A pseudospin-7/2 Bose gas with collision energies 0, 7, 5, 1: bounds for all particle numbers

N bosons share the 8 states of a pseudospin f = 7/2, such as the lowest Landau level of a sphere with 7 vortices. With n_F the number of pairs of total spin F = 1, 3, 5, 7,
H = 7 n₃ + 5 n₅ + n₇.
Bound the ground-state energy E_N for every N, and the energy per pair e = lim 2E_N/N².

After allowing for any numerical error, bounds are rounded outwards (lower ones down, upper ones up). Gaps and percentages come from the printed numbers.

The energy per pair is linear in the fractions x_F of pairs with each F, and any condensate bounds it from above. In one Zeeman state the x_F are squared Clebsch–Gordan coefficients, and the energies are about 1 for |7/2⟩, 2.846 for |5/2⟩, 3.844 for |3/2⟩ and 2.780 for |1/2⟩. The lowest has x = (0, 0, 0, 1). Among all superpositions of two Zeeman states, the following have the two lowest interior minima. The state √p |3/2⟩ + √(1 − p) |−1/2⟩ has (1649/429) p² + (8347/3003) (1 − p)² + (9365/3003) p(1 − p), which is at most 2.3547 at p = 0.348. The state √p |5/2⟩ + √(1 − p) |3/2⟩ has (37/13) p² + (1649/429) (1 − p)² + (46/13) p(1 − p), which is 10889/4394 ≤ 2.4782 at p = 445/676. A search over all 8 amplitudes finds nothing below the best of these, so e ≤ 1.0000, with x ≈ (0, 0, 0, 1.000).

For k = 1, …, 7, the rank-k multipole's square, N + 2 Σ R_k(F) n_F with the 6j symbol R_k(F) = 8{7/2 7/2 F; 7/2 7/2 k}, isn't negative. So G_k = Σ R_k(F) x_F ≥ −1/(N − 1), which tends to 0. Minimizing over the x_F under such conditions bounds e from below. Start from e ≥ 0 at x₁ = 1, and each time impose the violated one that gains most.
1. G₆ = (−143 x₁ + 221 x₃ + 53 x₅ + x₇)/429 is −1/3 there. Imposing G₆ ≥ 0 gives e ≥ 0.9930, at x₁ = 1/144 and x₇ = 143/144. In its place, G₃ (which was −0.62) would give 0.7447, G₅ (which was −0.048) would give 0.5803 and G₁ (which was −0.94) would give 0.5462.
All 7 now hold. As Σ x_F = 1,
7 x₃ + 5 x₅ + x₇ = 143/144 + (143/48) G₆ + (161/36) x₃ + (131/36) x₅,
so for every N, (143/144) N(N − 1) − (143/48) N ≤ 2E_N ≤ N(N − 1).

Unrounded, the best condensate has G₁ ≈ 0.78, G₂ ≈ 0.47, G₃ ≈ 0.21, G₄ ≈ 0.071, G₅ ≈ 0.016, G₆ ≈ 0.0023, G₇ ≈ 0.00016. Its excess of 0.007 over 0.993 comes from the certificate's terms (multiplier times value in the unrounded state), led by (143/48)·0.00233 for G₆ (99%). The other 1% is rounding.

Any q of the bosons have at least the q-particle ground energy, so that energy per pair also bounds e. It can be taken for the plain H, or after subtracting the best multiples of the G_k.
q | levels | e ≥, plain | e ≥, with G_k | gap | time
2 | 4 | 0.0000 | 0.9930 | 0.30% | <1 ms
3 | 10 | 0.9999 | 0.9999 | 0.0043% | 30 ms
4 | 24 | 0.9999 | 0.9999 | 0.0043% | 40 ms
6 | 94 | 0.9999 | 0.9999 | 0.0043% | 60 ms
8 | 289 | 0.9999 | 0.9999 | 0.0043% | 0.1 s
Gaps are shares of 119/36 − 1.0000, the gain over the mean pair energy. So 0.9999 ≤ e ≤ 1.0000, with the lower bound from the row q = 3, whose own certificate isn't printed.

At finite N, the bounds on E_N are:
N | ≥ (same certificate) | ≥ (linear program at this N) | ≤ (diagonalization) | ≤ (condensate)
6 | 5.9 | 7.5 | 15.0 | 15.0
8 | 15.8 | 16.0 | 28.0 | 28.0
9 | 22.3 | 22.3 | 36.0 | 36.0
12 | 47.6 | 47.6 | 66.0 | 66.0
16 | 95.3 | 95.3 | 120.0 | 120.0